Density-matrix bounds for H₂SiNH₂⁺ as the Si–N bond stretches, (8e, 8o)

The model geometry is planar C2v, with these bond lengths in Å: Si–N 1.65; N–H1, N–H2 1.02; Si–H3, Si–H4 1.47. Angles: H1–N–Si 124°, H3–Si–N 117°. From there Si–N is set to r = 1.4, 1.65, 2, 2.4, 2.8, 3.3 and 4.1 Å, the pieces moving rigidly. At each point H is the Coulomb Hamiltonian of 8 electrons in the 8 natural orbitals of a ¹A₁ CASSCF/cc-pVDZ solution, with 8 inner orbitals (5 a₁, 1 b₁, 2 b₂) kept full. This finite model is defined by its integrals in double precision, and its lower bounds say nothing about the continuum.

Orbitals at 1.65 Å (C2v labels; main atomic weights):
1 (a₁): σ(Si–N, N–H); N 2s 64%, H1/H2 1s 24%
2 (b₂): σ(N–H); N 2p 64%, H1/H2 1s 34%
3 (a₁): σ(Si–N); N 2p 67%, Si 3p 13%
4 (b₁): π(Si–N); N 2p 79%, Si 3p 19%
5 (b₁): π*(Si–N); Si 3p 48%, N 2p 17%, non-valence 35%
6 (a₁): σ*(Si–N); N 2p 27%, Si 3p 23%, Si 3s 19%, non-valence 13%
7 (b₂): σ*(N–H); H1/H2 1s 54%, N 2p 30%, non-valence 12%
8 (a₁): σ*(Si–N, N–H); H1/H2 1s 44%, N 2s 31%, non-valence 10%

E(r) is H's lowest singlet eigenvalue, in millihartree (mEh) from −345.458 hartree. The correlation energy will mean its depth below the restricted Hartree–Fock solution of H that is reached from Φ, the closed-shell determinant of these orbitals with most weight in that state. How do the lower bounds hold up along this path, and do MP2 or coupled cluster fall below them?

Energy bounds are rounded outwards (lower ones down, upper ones up), and MP2, CCSD and CCSD(T) energies towards E. The bounds' gaps, and the percentages that follow, come from the printed numbers.

⟨H⟩ is linear in the one- and two-electron density matrices (the moments), so its minimum under conditions that every state obeys is a lower bound, here certified in interval arithmetic. The minimizing moments are called the optimum. With annihilators a, occupations n = a†a and their total N, ⟨B†B⟩ ≥ 0 for any linear combination B of monomials aa (D), a†a† (Q) or a†a (G). For aaa (T1) or a†aa (T2), the three-electron terms cancel in ⟨B†B + BB†⟩ ≥ 0. The moments are spin-invariant, and obey the sum rules ⟨X(N − 8)⟩ = ⟨XS_z⟩ = 0 for X = 1 or a†a.

Full CI gives the trial state Ψ (¹A₁), which is numerically exact, so the gaps below are the lower bounds' own slack.
r | natural occupations | weight of Φ | correlation energy | E ≤
1.4 Å | 1.99 1.98 1.98 1.97 0.03 0.02 0.02 0.01 | 0.96 | 105 | −36.159
1.65 Å | 1.98 1.98 1.98 1.96 0.03 0.02 0.02 0.02 | 0.95 | 115 | −115.585
2 Å | 1.98 1.98 1.96 1.95 0.05 0.04 0.02 0.02 | 0.94 | 131 | −68.401
2.4 Å | 1.98 1.97 1.92 1.90 0.10 0.08 0.02 0.02 | 0.89 | 153 | 23.976
2.8 Å | 1.98 1.97 1.94 1.41 0.59 0.06 0.02 0.02 | 0.66 | 201 | 89.880
3.3 Å | 1.98 1.97 1.97 1.12 0.88 0.03 0.02 0.02 | 0.54 | 251 | 128.512
4.1 Å | 1.99 1.98 1.97 1.03 0.97 0.02 0.02 0.02 | 0.50 | 263 | 156.368

Lower bounds, with each gap as a share of the correlation energy:
r | DQ | DQG | DQG+T1 | DQG+T1+T2
1.4 Å | −701 (633%) | −45.98 (9.4%) | −39.23 (2.9%) | −36.455 (0.28%)
1.65 Å | −844 (633%) | −127.51 (10%) | −119.40 (3.3%) | −115.990 (0.35%)
2 Å | −881 (620%) | −83.83 (12%) | −73.62 (4.0%) | −69.080 (0.52%)
2.4 Å | −864 (580%) | 3.0 (14%) | 16.15 (5.1%) | 22.437 (1.0%)
2.8 Å | −802 (444%) | 67.9 (11%) | 82.49 (3.7%) | 88.788 (0.54%)
3.3 Å | −668 (317%) | 110.92 (7.0%) | 124.35 (1.7%) | 127.978 (0.21%)
4.1 Å | −525 (259%) | 142.05 (5.4%) | 152.54 (1.5%) | 156.000 (0.14%)
mean seconds | 0.1 | 0.2 | 0.4 | 2.4

Next is the DQG optimum, uncertified. An eigenvalue is the least value of a condition's mean square over B with coefficients of norm 1 (– if above −10⁻⁵).
r | DQG gap | largest difference from Ψ's occupations | T1 eigenvalue | T2 eigenvalue | gap closed by T1
1.4 Å | 9.821 | 0.0039 | −0.0054 | −0.0088 | 69%
1.65 Å | 11.925 | 0.0055 | −0.0068 | −0.011 | 68%
2 Å | 15.429 | 0.0077 | −0.0092 | −0.014 | 66%
2.4 Å | 20.976 | 0.017 | −0.012 | −0.017 | 63%
2.8 Å | 21.98 | 0.030 | −0.013 | −0.020 | 66%
3.3 Å | 17.592 | 0.017 | −0.0082 | −0.016 | 76%
4.1 Å | 14.318 | 0.0083 | −0.0073 | −0.014 | 73%

At 1.65 Å, Ψ has the leading weights |22220000⟩ 0.952, |22202000⟩ 0.0082, |22111100⟩ 0.0071 (digits are occupations of that point's natural orbitals, in order). The DQG optimum violates T1, for example on orbitals 1 [σ(Si–N, N–H)], 2 [σ(N–H)], 4 [π(Si–N)], 5 [π*(Si–N)] and 8 [σ*(Si–N, N–H)]. Take B₁ = a₅↑a₂↓a₁↑ and B₂ = a₈↑a₄↑a₂↓ (braces are anticommutators).
rounded mean of | Ψ | DQG
{B₁†, B₁} = n₁↑n₂↓n₅↑ + (1−n₁↑)(1−n₂↓)(1−n₅↑) = 1 − n₁↑ − n₂↓ − n₅↑ + n₁↑n₂↓ + n₁↑n₅↑ + n₂↓n₅↑ | 0.0164 | 0.0183
{B₂†, B₂} = n₂↓n₄↑n₈↑ + (1−n₂↓)(1−n₄↑)(1−n₈↑) | 0.0074 | 0.0018
{B₁†, B₂} = −[n₂↓ + (1−n₂↓)]a†₁↑a†₅↑a₈↑a₄↑ = −a†₁↑a†₅↑a₈↑a₄↑ | −0.0085 | −0.0093
In the last column the cross term's size exceeds the Cauchy–Schwarz limit √(0.0183×0.0018) = 0.0057. For B = B₁ + 2B₂, ⟨B†B + BB†⟩ = 0.0183 + 4×0.0018 − 4×0.0093 = −0.0117, against 0.0120 in Ψ. Alone, this 2×2 block gives E ≥ −127.35, closing 1.3% of the gap.

That optimum also violates T2, for example on orbitals 1 [σ(Si–N, N–H)], 2 [σ(N–H)], 5 [π*(Si–N)], 7 [σ*(N–H)] and 8 [σ*(Si–N, N–H)]. Take B₁ = a†₅↓a₇↑a₁↑ and B₂ = a†₅↓a₈↑a₂↑.
rounded mean of | Ψ | DQG
{B₁†, B₁} = n₁↑(1−n₅↓)n₇↑ + (1−n₁↑)n₅↓(1−n₇↑) = n₅↓ − n₁↑n₅↓ + n₁↑n₇↑ − n₅↓n₇↑ | 0.0095 | 0.0113
{B₂†, B₂} = n₂↑(1−n₅↓)n₈↑ + (1−n₂↑)n₅↓(1−n₈↑) | 0.0072 | 0.0012
{B₁†, B₂} = [(1−n₅↓) + n₅↓]a†₁↑a†₇↑a₈↑a₂↑ = a†₁↑a†₇↑a₈↑a₂↑ | 0.0068 | 0.0064
In the last column the cross term's size exceeds the Cauchy–Schwarz limit √(0.0113×0.0012) = 0.0037. For B = B₁ − 2B₂, ⟨B†B + BB†⟩ = 0.0113 + 4×0.0012 − 4×0.0064 = −0.0095, against 0.0111 in Ψ. Alone, this 2×2 block gives E ≥ −127.39, closing 1.0% of the gap.

At 2.8 Å, where the DQG gap is largest in mEh, Ψ has the leading weights |22220000⟩ 0.664, |22202000⟩ 0.271, |22111100⟩ 0.017. The DQG optimum violates T1, for example on orbitals 4 [π(Si–N)], 5 [π*(Si–N)] and 6 [σ*(Si–N)]. Take B₁ = a₆↑a₅↓a₅↑, B₂ = a₆↑a₄↓a₄↑ and B₃ = a₆↑a₅↑a₄↓.
rounded mean of | Ψ | DQG
{B₁†, B₁} = n₅↑n₅↓n₆↑ + (1−n₅↑)(1−n₅↓)(1−n₆↑) = 1 − n₅↑ − n₅↓ − n₆↑ + n₅↑n₅↓ + n₅↑n₆↑ + n₅↓n₆↑ | 0.6857 | 0.6987
{B₂†, B₂} = n₄↑n₄↓n₆↑ + (1−n₄↑)(1−n₄↓)(1−n₆↑) | 0.2915 | 0.2799
{B₃†, B₃} = n₄↓n₅↑n₆↑ + (1−n₄↓)(1−n₅↑)(1−n₆↑) | 0.0012 | −0.0014
{B₁†, B₂} = [n₆↑ + (1−n₆↑)]a†₅↑a†₅↓a₄↓a₄↑ = a†₅↑a†₅↓a₄↓a₄↑ | −0.4430 | −0.4374
{B₁†, B₃} = −[n₅↑n₆↑ − (1−n₅↑)(1−n₆↑)]a†₅↓a₄↓ = (1 − n₅↑ − n₆↑)a†₅↓a₄↓ | 0.0065 | 0.0042
{B₂†, B₃} = −[n₄↓n₆↑ − (1−n₄↓)(1−n₆↑)]a†₄↑a₅↑ = (1 − n₄↓ − n₆↑)a†₄↑a₅↑ | −0.0042 | 0.0058
The last column's −0.0014 for B₃ is already impossible, and the cross terms make it worse. For B = B₁ + 2B₂ − 4B₃, ⟨B†B + BB†⟩ = 0.6987 + 4×0.2799 − 16×0.0014 − 4×0.4374 − 8×0.0042 − 16×0.0058 = −0.0801, against 0.1141 in Ψ. Alone, this 3×3 block gives E ≥ 68.5, closing 2.7% of the gap.

That optimum also violates T2, for example on orbitals 3 [σ(Si–N)], 4 [π(Si–N)] and 5 [π*(Si–N)]. Take B₁ = a†₃↓a₅↓a₅↑, B₂ = a†₃↓a₄↓a₄↑ and B₃ = a†₃↓a₅↓a₄↑.
rounded mean of | Ψ | DQG
{B₁†, B₁} = (1−n₃↓)n₅↑n₅↓ + n₃↓(1−n₅↑)(1−n₅↓) = n₃↓ − n₃↓n₅↑ − n₃↓n₅↓ + n₅↑n₅↓ | 0.686 | 0.700
{B₂†, B₂} = (1−n₃↓)n₄↑n₄↓ + n₃↓(1−n₄↑)(1−n₄↓) | 0.292 | 0.279
{B₃†, B₃} = (1−n₃↓)n₄↑n₅↓ + n₃↓(1−n₄↑)(1−n₅↓) | 0.001 | −0.001
{B₁†, B₂} = [(1−n₃↓) + n₃↓]a†₅↑a†₅↓a₄↓a₄↑ = a†₅↑a†₅↓a₄↓a₄↑ | −0.443 | −0.437
{B₁†, B₃} = [(1−n₃↓)n₅↓ − n₃↓(1−n₅↓)]a†₅↑a₄↑ = −(n₃↓ − n₅↓)a†₅↑a₄↑ | −0.006 | −0.004
{B₂†, B₃} = [(1−n₃↓)n₄↑ − n₃↓(1−n₄↑)]a†₄↓a₅↓ = −(n₃↓ − n₄↑)a†₄↓a₅↓ | 0.004 | −0.006
The last column's −0.001 for B₃ is already impossible, and the cross terms make it worse. For B = 2B₁ + 3B₂ + 5B₃, ⟨B†B + BB†⟩ = 4×0.700 + 9×0.279 − 25×0.001 − 12×0.437 − 20×0.004 − 30×0.006 = −0.218, against 0.081 in Ψ. Alone, this 3×3 block gives E ≥ 68.5, closing 2.7% of the gap.

At 4.1 Å, Ψ has the leading weights |22220000⟩ 0.497, |22202000⟩ 0.469, |21120110⟩ 0.0036. The DQG optimum violates T2, for example on orbitals 3 [σ(N–H)], 4 [π(Si–N)], 5 [π*(Si–N)] and 7 [σ*(N–H)]. Take B₁ = a†₇↓a₅↓a₅↑ and B₂ = a†₃↑a₅↑a₄↑.
rounded mean of | Ψ | DQG
{B₁†, B₁} = n₅↑n₅↓(1−n₇↓) + (1−n₅↑)(1−n₅↓)n₇↓ = n₇↓ + n₅↑n₅↓ − n₅↑n₇↓ − n₅↓n₇↓ | 0.4835 | 0.4832
{B₂†, B₂} = (1−n₃↑)n₄↑n₅↑ + n₃↑(1−n₄↑)(1−n₅↑) | 0.0021 | 0.0001
{B₁†, B₂} = −[n₅↑ + (1−n₅↑)]a†₃↑a†₅↓a₇↓a₄↑ = −a†₃↑a†₅↓a₇↓a₄↑ | 0.0153 | 0.0342
In the last column the cross term's size exceeds the Cauchy–Schwarz limit √(0.4832×0.0001) = 0.0070. For B = B₁ − 9B₂, ⟨B†B + BB†⟩ = 0.4832 + 81×0.0001 − 18×0.0342 = −0.1243, against 0.3782 in Ψ. Alone, this 2×2 block, the better of two tried, gives E ≥ 142.12, closing 0.5% of the gap.

MP2, CCSD (iterated from the CISD amplitudes) and CCSD(T) are floating-point values for the same H, on the restricted Hartree–Fock solution that Φ relaxes to. A value below a lower bound is marked with the first rung that shows it. A ? means that the printed bounds do not decide. Unmarked values lie above E.
r | HOMO–LUMO gap (hartree) | MP2 | CCSD | CCSD(T)
1.4 Å | 1.13 | −28.5 | −35.62 | −35.75
1.65 Å | 0.96 | −107.8 | −114.85 | −115.02
2 Å | 0.77 | −61.0 | −67.10 | −67.45
2.4 Å | 0.51 | 35.3 | 27.9 | 25.36
2.8 Å | 0.24 | 158.0 | 102.0 | 0.0 < DQG
3.3 Å | 0.17 | 155.8 | 129.02 | 128.12 ?
4.1 Å | 0.13 | 180.4 | 156.472 | 146.5 < DQG+T1
CCSD(T) is below this H's exact energy at 2.8 Å and 4.1 Å, at 2.8 Å by at least 88.788 − 0.0 = 88.788 mEh (44% of the correlation energy).

One point's lower bound and another's upper bound enclose E(4.1 Å) − E(1.65 Å), which the trial energies put at 271.953.
conditions | at least | at most | width over that
DQG | 142.05 − (−115.585) = 257.635 | 156.368 − (−127.51) = 283.878 | 9.6%
DQG+T1 | 152.54 − (−115.585) = 268.125 | 156.368 − (−119.40) = 275.768 | 2.8%
DQG+T1+T2 | 156.000 − (−115.585) = 271.585 | 156.368 − (−115.990) = 272.358 | 0.28%
DQG proves that 1.65 Å is the lowest of these points in this orbital space, whereas DQ cannot rule out 1.4 Å, 2 Å, 2.4 Å, 2.8 Å, 3.3 Å or 4.1 Å.